Density-matrix bounds for triplet cyanocarbene (HCCN) as C2–C1–H bends, (6e, 6o)

The model geometry, chosen for the triplet, is linear, with these bond lengths in Å: C1–C2 1.30; C2–N 1.21; C1–H 1.08. From there the angle C2–C1–H is set to θ = 90°, 105°, 120°, 135°, 150°, 165° and 180°, the two arms turning rigidly. At each point H is the Coulomb Hamiltonian of 6 electrons in the 6 natural orbitals of a ³A″ CASSCF/STO-3G solution, with 7 inner orbitals (7 a′) kept full. This finite model is defined by its integrals in double precision, and its lower bounds say nothing about the continuum.

Orbitals at 165° (Cs labels; main atomic weights):
1 (a″): π(C1–C2, C2–N); C2 2p 50%, N 2p 33%
2 (a′): in-plane π(C1–C2, C2–N); C2 2p 50%, N 2p 34%
3 (a′): nonbonding; C1 2p 62%, N 2p 35%
4 (a″): nonbonding π; C1 2p 63%, N 2p 37%
5 (a′): in-plane π*(C1–C2, C2–N); C2 2p 49%, N 2p 31%
6 (a″): π*(C1–C2, C2–N); C2 2p 50%, N 2p 30%

E(θ) is H's lowest triplet eigenvalue, in millihartree (mEh) from −128.947 hartree. The correlation energy will mean its depth below Φ, the high-spin determinant of these orbitals with most weight in that state. How do the lower bounds hold up along this path, and what do they prove about its shape?

Energy bounds are rounded outwards (lower ones down, upper ones up). The gaps and percentages that follow come from the printed numbers.

⟨H⟩ is linear in the one- and two-electron density matrices (the moments), so its minimum under conditions that every state obeys is a lower bound, here certified in interval arithmetic. The minimizing moments are called the optimum. With annihilators a, occupations n = a†a and their total N, ⟨B†B⟩ ≥ 0 for any linear combination B of monomials aa (D), a†a† (Q) or a†a (G). For aaa (T1) or a†aa (T2), the three-electron terms cancel in ⟨B†B + BB†⟩ ≥ 0. With S_z = S = 1, the sum rules are ⟨X(N↑ − 4)⟩ = ⟨X(N↓ − 2)⟩ = ⟨XS₊⟩ = 0 for X = 1 or a†a.

Full CI gives the trial state Ψ (³A″), which is numerically exact, so the gaps below are the lower bounds' own slack.
θ | natural occupations | weight of Φ | correlation energy | E ≤
90° | 1.91 1.90 1.01 1.00 0.09 0.09 | 0.87 | 130 | −90.397
105° | 1.91 1.90 1.01 1.00 0.10 0.09 | 0.87 | 130 | −123.832
120° | 1.91 1.90 1.00 1.00 0.10 0.09 | 0.87 | 132 | −140.653
135° | 1.91 1.90 1.00 1.00 0.10 0.09 | 0.87 | 135 | −145.829
150° | 1.91 1.90 1.00 1.00 0.10 0.09 | 0.86 | 138 | −143.909
165° | 1.91 1.91 1.00 1.00 0.09 0.09 | 0.86 | 139 | −139.427
180° | 1.91 1.91 1.00 1.00 0.09 0.09 | 0.87 | 139 | −137.059

Lower bounds, with each gap as a share of the correlation energy:
θ | DQ | DQG | DQG+T1 | DQG+T1+T2
90° | −477 (297%) | −98.10 (5.9%) | −93.60 (2.5%) | −91.499 (0.85%)
105° | −514 (300%) | −131.43 (5.8%) | −127.01 (2.4%) | −124.950 (0.86%)
120° | −531 (296%) | −148.33 (5.8%) | −143.86 (2.4%) | −141.778 (0.85%)
135° | −535 (288%) | −153.70 (5.8%) | −149.09 (2.4%) | −146.956 (0.83%)
150° | −530 (280%) | −151.98 (5.8%) | −147.27 (2.4%) | −145.030 (0.81%)
165° | −523 (276%) | −147.60 (5.9%) | −142.90 (2.5%) | −140.544 (0.80%)
180° | −520 (275%) | −145.26 (5.9%) | −140.61 (2.6%) | −138.177 (0.80%)
mean seconds | 0.1 | 0.2 | 0.3 | 2.1

Next is the DQG optimum, uncertified. An eigenvalue is the least value of a condition's mean square over B with coefficients of norm 1 (– if above −10⁻⁵).
θ | DQG gap | largest difference from Ψ's occupations | T1 eigenvalue | T2 eigenvalue | gap closed by T1
90° | 7.703 | 0.012 | −0.011 | −0.015 | 58%
105° | 7.598 | 0.012 | −0.010 | −0.014 | 58%
120° | 7.677 | 0.011 | −0.0099 | −0.014 | 58%
135° | 7.871 | 0.010 | −0.0097 | −0.014 | 59%
150° | 8.071 | 0.0097 | −0.0097 | −0.014 | 58%
165° | 8.173 | 0.0093 | −0.0099 | −0.014 | 58%
180° | 8.201 | 0.0092 | −0.010 | −0.014 | 57%

At 90°, Ψ has the leading weights |221100⟩ 0.873, |121110⟩ 0.033, |211101⟩ 0.020 (digits are occupations of that point's natural orbitals, in order). The DQG optimum violates T1, for example on orbitals 1 [π(C1–C2, C2–N)], 2 [in-plane π(C2–N)], 3 [on C1], 4 [nonbonding π] and 6 [in-plane π*(C2–N)]. Take B₁ = a₂↓a₂↑a₁↓, B₂ = a₄↓a₃↑a₂↓ and B₃ = a₆↑a₂↓a₁↓ (braces are anticommutators).
rounded mean of | Ψ | DQG
{B₁†, B₁} = n₁↓n₂↑n₂↓ + (1−n₁↓)(1−n₂↑)(1−n₂↓) = 1 − n₁↓ − n₂↑ − n₂↓ + n₁↓n₂↑ + n₁↓n₂↓ + n₂↑n₂↓ | 0.884 | 0.878
{B₂†, B₂} = n₂↓n₃↑n₄↓ + (1−n₂↓)(1−n₃↑)(1−n₄↓) | 0.031 | 0.035
{B₃†, B₃} = n₁↓n₂↓n₆↑ + (1−n₁↓)(1−n₂↓)(1−n₆↑) | 0.010 | 0.003
{B₁†, B₂} = [n₂↓ + (1−n₂↓)]a†₁↓a†₂↑a₄↓a₃↑ = a†₁↓a†₂↑a₄↓a₃↑ | 0.001 | 0.004
{B₁†, B₃} = −[n₁↓n₂↓ − (1−n₁↓)(1−n₂↓)]a†₂↑a₆↑ = (1 − n₁↓ − n₂↓)a†₂↑a₆↑ | −0.060 | −0.065
{B₂†, B₃} = −[n₂↓ + (1−n₂↓)]a†₃↑a†₄↓a₆↑a₁↓ = −a†₃↑a†₄↓a₆↑a₁↓ | 0.007 | 0.012
For B = B₁ − 3B₂ + 9B₃, the last column gives ⟨B†B + BB†⟩ = 0.878 + 9×0.035 + 81×0.003 − 6×0.004 − 18×0.065 − 54×0.012 = −0.406, against 0.509 in Ψ. Alone, this 3×3 block, the better of two tried, gives E ≥ −98.06, closing 0.5% of the gap.

At 165°, Ψ has the leading weights |221100⟩ 0.865, |211110⟩ 0.036, |121101⟩ 0.035. The DQG optimum violates T1, for example on orbitals 2 [in-plane π(C1–C2, C2–N)], 3 [nonbonding], 4 [nonbonding π] and 6 [π*(C1–C2, C2–N)]. Take B₁ = a₆↑a₄↓a₂↓ and B₂ = a₄↓a₄↑a₃↓.
rounded mean of | Ψ | DQG
{B₁†, B₁} = n₂↓n₄↓n₆↑ + (1−n₂↓)(1−n₄↓)(1−n₆↑) = 1 − n₂↓ − n₄↓ − n₆↑ + n₂↓n₄↓ + n₂↓n₆↑ + n₄↓n₆↑ | 0.0619 | 0.0622
{B₂†, B₂} = n₃↓n₄↑n₄↓ + (1−n₃↓)(1−n₄↑)(1−n₄↓) | 0.0034 | 0.0001
{B₁†, B₂} = −[n₄↓ + (1−n₄↓)]a†₂↓a†₆↑a₄↑a₃↓ = −a†₂↓a†₆↑a₄↑a₃↓ | −0.0107 | −0.0153
In the last column the cross term's size exceeds the Cauchy–Schwarz limit √(0.0622×0.0001) = 0.0025. For B = B₁ + 3B₂, ⟨B†B + BB†⟩ = 0.0622 + 9×0.0001 − 6×0.0153 = −0.0287, against 0.0283 in Ψ. Alone, this 2×2 block gives E ≥ −147.55, closing 0.6% of the gap.

That optimum also violates T2, for example on orbitals 2 [in-plane π(C1–C2, C2–N)], 3 [nonbonding], 4 [nonbonding π] and 6 [π*(C1–C2, C2–N)]. Take B₁ = a†₃↓a₆↑a₄↓ and B₂ = a†₂↓a₄↓a₄↑.
rounded mean of | Ψ | DQG
{B₁†, B₁} = (1−n₃↓)n₄↓n₆↑ + n₃↓(1−n₄↓)(1−n₆↑) = n₃↓ − n₃↓n₄↓ − n₃↓n₆↑ + n₄↓n₆↑ | 0.042 | 0.046
{B₂†, B₂} = (1−n₂↓)n₄↑n₄↓ + n₂↓(1−n₄↑)(1−n₄↓) | 0.005 | 0.001
{B₁†, B₂} = [n₄↓ + (1−n₄↓)]a†₂↓a†₆↑a₄↑a₃↓ = a†₂↓a†₆↑a₄↑a₃↓ | 0.011 | 0.015
In the last column the cross term's size exceeds the Cauchy–Schwarz limit √(0.046×0.001) = 0.007. For B = B₁ − 3B₂, ⟨B†B + BB†⟩ = 0.046 + 9×0.001 − 6×0.015 = −0.035, against 0.021 in Ψ. Alone, this 2×2 block gives E ≥ −147.58, closing 0.2% of the gap.

At 180°, where the DQG gap is largest in mEh, Ψ has the leading weights |221100⟩ 0.866, |121110⟩ 0.035, |211101⟩ 0.035. The DQG optimum violates T1, for example on orbitals 1 [π(C1–C2, C2–N)], 3, 4 [nonbonding π] and 6 [π*(C1–C2, C2–N)]. Take B₁ = a₆↑a₄↓a₁↓ and B₂ = a₄↓a₄↑a₃↓.
rounded mean of | Ψ | DQG
{B₁†, B₁} = n₁↓n₄↓n₆↑ + (1−n₁↓)(1−n₄↓)(1−n₆↑) = 1 − n₁↓ − n₄↓ − n₆↑ + n₁↓n₄↓ + n₁↓n₆↑ + n₄↓n₆↑ | 0.0608 | 0.0612
{B₂†, B₂} = n₃↓n₄↑n₄↓ + (1−n₃↓)(1−n₄↑)(1−n₄↓) | 0.0036 | 0.0001
{B₁†, B₂} = −[n₄↓ + (1−n₄↓)]a†₁↓a†₆↑a₄↑a₃↓ = −a†₁↓a†₆↑a₄↑a₃↓ | 0.0112 | 0.0156
In the last column the cross term's size exceeds the Cauchy–Schwarz limit √(0.0612×0.0001) = 0.0025. For B = B₁ − 3B₂, ⟨B†B + BB†⟩ = 0.0612 + 9×0.0001 − 6×0.0156 = −0.0315, against 0.0260 in Ψ. Alone, this 2×2 block gives E ≥ −145.20, closing 0.7% of the gap.

That optimum also violates T2, for example on orbitals 1 [π(C1–C2, C2–N)], 3, 4 [nonbonding π] and 6 [π*(C1–C2, C2–N)]. Take B₁ = a†₃↓a₆↑a₄↓ and B₂ = a†₁↓a₄↓a₄↑.
rounded mean of | Ψ | DQG
{B₁†, B₁} = (1−n₃↓)n₄↓n₆↑ + n₃↓(1−n₄↓)(1−n₆↑) = n₃↓ − n₃↓n₄↓ − n₃↓n₆↑ + n₄↓n₆↑ | 0.0420 | 0.0459
{B₂†, B₂} = (1−n₁↓)n₄↑n₄↓ + n₁↓(1−n₄↑)(1−n₄↓) | 0.0048 | 0.0012
{B₁†, B₂} = [n₄↓ + (1−n₄↓)]a†₁↓a†₆↑a₄↑a₃↓ = a†₁↓a†₆↑a₄↑a₃↓ | −0.0112 | −0.0156
In the last column the cross term's size exceeds the Cauchy–Schwarz limit √(0.0459×0.0012) = 0.0074. For B = B₁ + 2B₂, ⟨B†B + BB†⟩ = 0.0459 + 4×0.0012 − 4×0.0156 = −0.0117, against 0.0164 in Ψ. Alone, this 2×2 block gives E ≥ −145.23, closing 0.4% of the gap.

One point's lower bound and another's upper bound enclose E(180°) − E(135°), which the trial energies put at 8.77.
conditions | at least | at most | width over that
DQG | −145.26 − (−145.829) = 0.569 | −137.059 − (−153.70) = 16.641 | 183%
DQG+T1 | −140.61 − (−145.829) = 5.219 | −137.059 − (−149.09) = 12.031 | 78%
DQG+T1+T2 | −138.177 − (−145.829) = 7.652 | −137.059 − (−146.956) = 9.897 | 26%
DQG+T1+T2 proves that 135° is the lowest of these points in this orbital space, whereas DQG+T1 cannot rule out 150°. That order need not hold for the real molecule.